Weighted clusters for the mixed-field Ising model on a three-coordinated tetragonal net, J = (1, 1, −0.6), g = 1.2, h = 1

Spins 1/2 with Pauli matrices X, Y, Z sit on an infinite three-coordinated tetragonal net. Its 3D cell has eight sites (A1 to A8), and A4(1,0,0) is A4 shifted by (1,0,0) cells. Each cell's twelve bonds form three symmetry classes:
class 1, J₁ = 1: A1–A3, A2–A4(1,0,0), A5–A8(0,−1,0), A6–A7 (making dimers)
class 2, J₂ = 1: A1–A2, A3–A4, A5–A6, A7–A8 (making dimers)
class 3, J₃ = −0.6: A1–A6(0,0,−1), A2–A8, A3–A7(−1,−1,−1), A4–A5 (making dimers)
H = Σ J ZᵢZⱼ − h Σ Xᵢ − g Σ Zᵢ counts each bond once, with g = 1.2 and h = 1. Bound the ground-state energy per site, e.

Bounds are rounded outwards (lower ones down, upper ones up). Unless stated otherwise, gaps and percentages come from the printed numbers.

Let z₁, z₂, z₃ be the means of ⟨ZZ⟩ over each class, x that of ⟨X⟩ over the sites and m that of ⟨Z⟩ over the sites. Then e = 0.5 z₁ + 0.5 z₂ − 0.3 z₃ − x − 1.2 m. A site's X term anticommutes with its half of its bonds plus its Z term, of norm 2.5. Their squares add, so e ≥ −√(1² + 2.5²) ≥ −2.6926.

Any state bounds e from above. These repeat a unit along the given cell vectors, perhaps with commuting or disjoint gates on top, so that interval arithmetic can evaluate them on the infinite lattice.
optimized unit | repeated by | e ≤
16 unentangled spins | (1,1,2) (1,0,0) (0,1,0) | −1.5395
16 spins with 24 commuting gates exp(−iθSᶻSᶻ), one a bond, in local axes | (1,1,2) (1,0,0) (0,1,0) | −1.5493
one 16-site cluster | (1,1,2) (1,0,0) (0,1,0) | −1.5461
one 16-site cluster joined by four 4-site gates | (1,1,2) (1,0,0) (0,1,0) | −1.5493

For Anderson's cluster bound, spread one cell's total couplings, 4 for z₁, 4 for z₂, −2.4 for z₃, −8 for x and −9.6 for m, over the matching terms in a cluster, to make an operator W. Averaged over its symmetry copies, ⟨W⟩ = 8e in the ground state, so e ≥ λ/8 for its lowest eigenvalue λ. The weights can be tuned, and other terms added with weights that cancel over equivalent places, since neither changes that average. These are four of 34 clusters tried with tuned weights, each the best trade-off of bound and simplicity in its size range, except III, picked as a weaker contrast:
I, a class-2 bond with its four neighbours: A1, A2, A8, A6(0,0,−1), A3, A4(1,0,0)
II, a class-1 bond with its four neighbours and two further sites: A1, A3, A2, A4, A6(0,0,−1), A7(−1,−1,−1), A2(−1,0,0), A4(1,0,0)
III, an octagon: A1, A2, A8, A7, A6, A5, A4, A3
IV, a class-1 bond with its four neighbours and four further sites: A1, A3, A2, A4, A6(0,0,−1), A7(−1,−1,−1), A5, A8, A2(−1,0,0), A4(1,0,0)

The table has certified lower bounds on e, with the number of free weights in brackets. The gap is from a row's best bound to the best trial state's energy, relative to that energy's magnitude, 1.5493.
cluster | sites | bonds by class | equal weights | tuned weights | added pair terms | added three-site terms | gap | seconds
I | 6 | 2+1+2 | −1.7882 | −1.5700 (4) | −1.5686 (6) | none free | 1.2% | 0.2
II | 8 | 3+2+2 | −1.7884 | −1.5631 (7) | −1.5604 (19) | −1.5603 (47) | 0.71% | 1
III | 8 | 2+4+2 | −1.7327 | −1.5845 (2) | −1.5834 (3) | none free | 2.2% | 0.2
IV | 10 | 3+2+4 | −1.8066 | −1.5579 (10) | −1.5547 (47) | not run | 0.35% | 3
On IV, tuned weights close 97% of the gap from −1.8066 and added pair terms 1.2%. The 6 sites of I beat the 8 of III by 0.0148.

Number the sites of IV from 1 to 10. Each row's terms share its weight evenly.
for | terms | equal weight | mean in a ground state of that W | tuned weight
z₁ | 1–2 | 4/3 | −0.802 | 2.7
z₁ | 3–10, 4–9 | 8/3 | −0.600 | 1.3
z₂ | 1–3, 2–4 | 4 | −0.866 | 4
z₃ | 1–5, 2–6 | −1.2 | 0.261 | −1.6
z₃ | 3–8, 4–7 | −1.2 | 0.205 | −0.8
x | 1, 2 | −1.6 | 0.355 | −4.4
x | 3, 4 | −1.6 | 0.391 | −2.3
x | 5, 6 | −1.6 | 0.665 | −0.6
x | 7, 8 | −1.6 | 0.684 | −0.3
x | 9, 10 | −1.6 | 0.655 | −0.4
m | 1, 2 | −1.92 | 0.078 | −5.4
m | 3, 4 | −1.92 | −0.002 | −3.1
m | 5, 6 | −1.92 | 0.685 | −0.2
m | 7, 8 | −1.92 | 0.667 | −0.1
m | 9, 10 | −1.92 | 0.323 | −0.8
Equal weights let m be −0.002 on site 3 but 0.685 on the equivalent site 5. Tuning gives these two terms the weights −1.6 and −0.10, and both means become 0.139 in a mixture of the tuned W's lowest states. With these rounded weights, interval Cholesky factorization proves W ≥ −12.4642, so e ≥ −1.5581. The table's −1.5579 comes from a separate certificate, with the weights tuned to seven decimals.

That optimum still tells apart operators that the lattice makes equivalent. Added terms equalize the sets (a), (b) and (c) in turn, each the best of up to four tried, using three of the 37 further free weights.
set | added terms | mean just before its turn | weight
(a) | X₁Z₆, X₂Z₅ | 0.232 | −0.129
(a) | Z₇X₉, Z₈X₁₀ | 0.270 | 0.129
(b) | Z₁Z₇, Z₂Z₈ | 0.637 | −0.287
(b) | Z₆Z₉, Z₅Z₁₀ | 0.676 | 0.287
(c) | X₁Z₇, X₂Z₈ | −0.059 | 0.168
(c) | Z₆X₉, Z₅X₁₀ | −0.085 | −0.168
The 15 earlier weights are now 2.527, 1.473, 4, −1.524, −0.876, −4.405, −2.473, −0.432, −0.443, −0.247, −4.986, −3.159, −0.007, −0.381, −1.067. With this rounding, W ≥ −12.4533, so e ≥ −1.5567, a gain of 0.0014. With unrounded weights, the three steps bring 30%, 41% and 29% of the gain. The table's −1.5547 comes from a separate certificate, with all 47 free weights tuned to seven decimals.

The best lower bound is the table's entry for IV with added pair terms, whose certificate isn't printed. So −1.5547 ≤ e ≤ −1.5493, which is 0.0098 to 0.0152 below the unentangled state's −1.5395. Diagonalizing 16 sites with periods (1,1,2) (1,0,0) (0,1,0) gives an uncertified −1.5518.
uncertified mean | optimum of cluster IV | best trial state | difference × coefficient in e
z₁ | −0.6453 | −0.6859 | −0.0203
z₂ | −0.6447 | −0.6862 | −0.0208
z₃ | 0.6993 | 0.7196 | −0.0061
x | 0.5399 | 0.5080 | 0.0319
m | 0.1333 | 0.1162 | 0.0205
The last column adds up to 0.0052, which differs from cluster IV's gap of 0.0054 owing to rounding.

Retuning cluster IV, without added terms, at other values of h gives these bounds, beside some of its uncertified means:
h | e ≥ | x
0.25 | −1.3154 | 0.12
0.5 | −1.3618 | 0.25
0.75 | −1.4412 | 0.39
1.25 | −1.7162 | 0.71
1.5 | −1.9064 | 0.80
2 | −2.3319 | 0.88
Used as a trial state at another h, the original ground state has energy e + (−x)(h − 1), which can't be below that row's bound. Since e ≤ −1.5493, h = 1.25 gives x ≤ (−1.7162 + 1.5493)/(−0.25) ≤ 0.668 and h = 0.75 gives x ≥ (−1.4412 + 1.5493)/0.25 ≥ 0.432.